Extinction rate of a population with infection, one-way infection, coalescence and triplet annihilation

Each site of an infinite chain is empty (0) or holds a particle (1). Strings of adjacent sites change as follows:
1 → 0 at rate 1
10 → 11 and 01 → 11 at rate 0.5 each
10 → 11 at rate 1
11 → 10 and 11 → 01 at rate 1 each
111 → 000 at rate 0.25
Bound the gap α above the empty state: the supremum of the rates at which the mean particle number decays exponentially from every finite start.

Bounds are rounded outwards (lower ones down, upper ones up). The percentage width comes from the printed bounds.

Let [w] count the occurrences of a pattern w, with * for any site, and let a prime denote the expected rate of change. Empty sites can be eliminated, as in [10] = [1] − [11]. Then
[1]′ = [1] − 4[11] − 0.75[111]
[11]′ = 2[1] − 6[11] + 2[1*1] − 4.5[111] − 0.5[1111]
[1*1]′ = 2[11] − 2[1*1] − 4.25[111] + 2[1**1] − 1.5[1*11] − 2.5[11*1] − 0.5[1111] − 0.25[1*111] − 0.25[111*1]
[111]′ = 2[11] + 2[1*1] − 11.25[111] + 1.5[1*11] + 0.5[11*1] − 4.5[1111] − 0.5[11111]

Lower bounds. These equations need not close. It is enough to find a combination F, at least a multiple of the particle number, with F′ ≤ −γF in every finite configuration; then α ≥ γ.
- F = [1] has F′ = [1] − 4[11] − 0.75[111]. On the configurations 1, 11, 101, 111, 1001, 1011, 1101, 1111, −F′/F is −1.00, 1.00, −1.00, 1.92, −1.00, 0.33, 0.33, 2.38. In general −F′ + F = 4[11] + 0.75[111] ≥ 0, which does not show decay.
- F = 100[1] − 53[11] = 47[1] + 53[01] has F′ = −6[1] − 82[11] − 106[1*1] + 163.5[111] + 26.5[1111]. On the configurations 1, 11, 101, 111, 1001, 1011, 1101, 1111, −F′/F is 0.06, 0.64, 0.59, 0.64, 0.06, 0.83, 0.83, 0.53. In general −F′ − 0.06F = 1.18[11] + 84[011] + 106[101] + 26.5[0111] ≥ 0, so α ≥ 0.06.
- F = 30[1] − 21[11] − 6[1*1] + 8[111] = 11[1] + 11[01] + 6[001] + 2[010] has F′ = −12[1] + 10[11] − 14[1*1] + 7.5[111] − 12[1**1] + 21[1*11] + 19[11*1] − 22.5[1111] + 1.5[1*111] + 1.5[111*1] − 4[11111]. On the configurations 1, 11, 101, 111, 1001, 1011, 1101, 1111, −F′/F is 0.40, 0.36, 0.70, 0.45, 0.60, 0.49, 0.52, 0.42. In general −F′ − 0.35F = 0.15[1] + 0.05[01] + 1.3[010] + 0.1[101] + 7[0101] + 0.5[0111] + 12[1001] + 9[1010] + 1.5[00111] + [01110] + 1.5[11100] ≥ 0, so α ≥ 0.35.

Upper bounds. Ending the process once its particles span more than 3 sites only speeds the decay. The shapes 1, 11, 101, 111 then have the generator G = [[−3,2,0,0], [4,−6,0,2], [2,0,−6,2], [0,4,3,−9.25]]. The vector f = (28, 30, 19, 21) has −Gf = (24, 26, 16, 17.25) ≤ 0.867f, so α ≤ 0.867. Widths 2, 4, 6, 9, 12 with f optimized give 1.30, 0.673, 0.529, 0.471, 0.4569 (the last in 5 s).

An F with F′ ≥ −γF likewise gives α ≤ γ. Linear programs over the patterns up to each length, verified in integers, give:
length | α ≥ | α ≤ | seconds
1 | fails (≈ −1.0) | 3.75 | 0.2
2 | 0.0629 | 1.31 | 0.2
3 | 0.381 | 0.845 | 0.2
4 | 0.428 | 0.628 | 0.2
5 | 0.446 | 0.538 | 0.3
6 | 0.4509 | 0.499 | 0.7
8 | 0.4524 | 0.469 | 12

So 0.4524 ≤ α ≤ 0.4569, a width of 0.98% of the upper bound. Of the lengths tried, 2 is the first to prove exponential extinction.